Bazley's bounds for Hooke's atom

Two electrons in ℝ³ have H = ½(p₁² + p₂² + r₁² + r₂²) + V in oscillator units, with V = 8/r at distance r. In atomic units that is ω = 1/64. E is the lowest level with relative angular momentum 1 (a triplet) and an unexcited centre of mass.

Bounds are rounded outwards (lower ones down, upper ones up). Gaps and other percentages come from the printed numbers.

Write the state as f(r) times the free r exp(−r²/4). On f, H = 4 + K + V, and means ⟨…⟩ have the weight r⁴ exp(−r²/2). Here Krᵏ = k rᵏ − k(k + 3) rᵏ⁻², so Kr² = −10 + 2r² and Kr⁴ = −28r² + 4r⁴. ⟨Krᵏ⟩ = 0 and ⟨r⟩ = μ = (8/3)√(2/π) ≈ 2.127692 give ⟨r⁻¹⟩ = (1/4)μ, ⟨r²⟩ = 5, ⟨r³⟩ = 6μ, ⟨r⁴⟩ = 35, ⟨r⁵⟩ = 48μ, ⟨r⁶⟩ = 315, ⟨r⁷⟩ = 480μ, ⟨r⁸⟩ = 3465 and ⟨r⁹⟩ = 5760μ.

K has eigenfunctions f₀ = 1, f₁ = 1 − (1/5)r² and f₂ = 1 − (2/5)r² + (1/35)r⁴, at 0, 2 and 4, and ⟨f₁²⟩ = ⟨1 − (2/5)r² + (1/25)r⁴⟩ = 1 − 2 + 7/5 = 2/5 and ⟨f₂²⟩ = ⟨1 − (4/5)r² + (38/175)r⁴ − (4/175)r⁶ + (1/1225)r⁸⟩ = 1 − 4 + 38/5 − 36/5 + 99/35 = 8/35. If P projects on the first n, Schwarz's inequality gives Bazley's V ≥ P(PV⁻¹P)⁻¹P. K plus this smaller operator is an n × n matrix with all other levels untouched, so its levels are lower bounds. V⁻¹ = r/8 needs
⟨f₀|r|f₀⟩ = ⟨r⟩ = μ
⟨f₀|r|f₁⟩ = ⟨r − (1/5)r³⟩ = μ − (6/5)μ = −(1/5)μ
⟨f₁|r|f₁⟩ = ⟨r − (2/5)r³ + (1/25)r⁵⟩ = μ − (12/5)μ + (48/25)μ = (13/25)μ
⟨f₀|r|f₂⟩ = ⟨r − (2/5)r³ + (1/35)r⁵⟩ = μ − (12/5)μ + (48/35)μ = −(1/35)μ
⟨f₁|r|f₂⟩ = ⟨r − (3/5)r³ + (19/175)r⁵ − (1/175)r⁷⟩ = μ − (18/5)μ + (912/175)μ − (96/35)μ = −(23/175)μ
⟨f₂|r|f₂⟩ = ⟨r − (4/5)r³ + (38/175)r⁵ − (4/175)r⁷ + (1/1225)r⁹⟩ = μ − (24/5)μ + (1824/175)μ − (384/35)μ + (1152/245)μ = (433/1225)μ.
Normalized, V⁻¹ ≈ [[0.2660, −0.08410, −0.01589], [−0.08410, 0.3457, −0.1156], [−0.01589, −0.1156, 0.4113]], which is inverted before rounding.
n = 1 gives the level 8/(μ) ≈ 3.760, but f₁ stays at 2, so only E − 4 ≥ 2.
For n = 2, inverting and adding K gives [[4.0733, 0.9908], [0.9908, 5.1333]], with lowest eigenvalue 4.6033 − √(0.53² + 0.9908²) ≈ 3.480 < 4, so E − 4 ≥ 3.479.
For n = 3, inverting and adding K gives [[4.1614, 1.1766, 0.4915], [1.1766, 5.5249, 1.0362], [0.4915, 1.0362, 6.7416]], with lowest eigenvalue 3.480 < 6, so E − 4 ≥ 3.480.

From above, ⟨1/r − (1/5)r⟩ = (1/4)μ − (1/5)μ = (1/20)μ and ⟨1/r − (2/5)r + (1/25)r³⟩ = (1/4)μ − (2/5)μ + (6/25)μ = (9/100)μ give the Ritz matrix [[4.2554, 1.3457], [1.3457, 5.8298]], with lowest eigenvalue 5.0426 − √(0.7872² + 1.3457²) ≈ 3.484. Here are the bounds on E − 4, with gaps relative to V's shift of this level, about 3.48.
n | lower | upper | gap
1 | 2.000 | 4.256 | 65%
2 | 3.4795 | 3.4836 | 0.12%
4 | 3.48029 | 3.48049 | 0.0057%
8 | 3.480336 | 3.480412 | 0.0022%
16 | 3.480369 | 3.480390 | 0.00060%
32 | 3.4803804 | 3.4803854 | 0.00014%
The last step divides the gap by 0.00060/0.00014 ≈ 4.3 ≈ 2^2.1, and 81% of the rest is the lower bound's, measured from the middle of the final enclosure. Even functions miss the cusp f′(0)/f(0) = 2. Inner projections and Rayleigh–Ritz on 6 powers of r, odd ones included (20 ms), give 3.48038443919 ≤ E − 4 ≤ 3.48038443928. Altogether 7.48038443919 ≤ E ≤ 7.48038443928.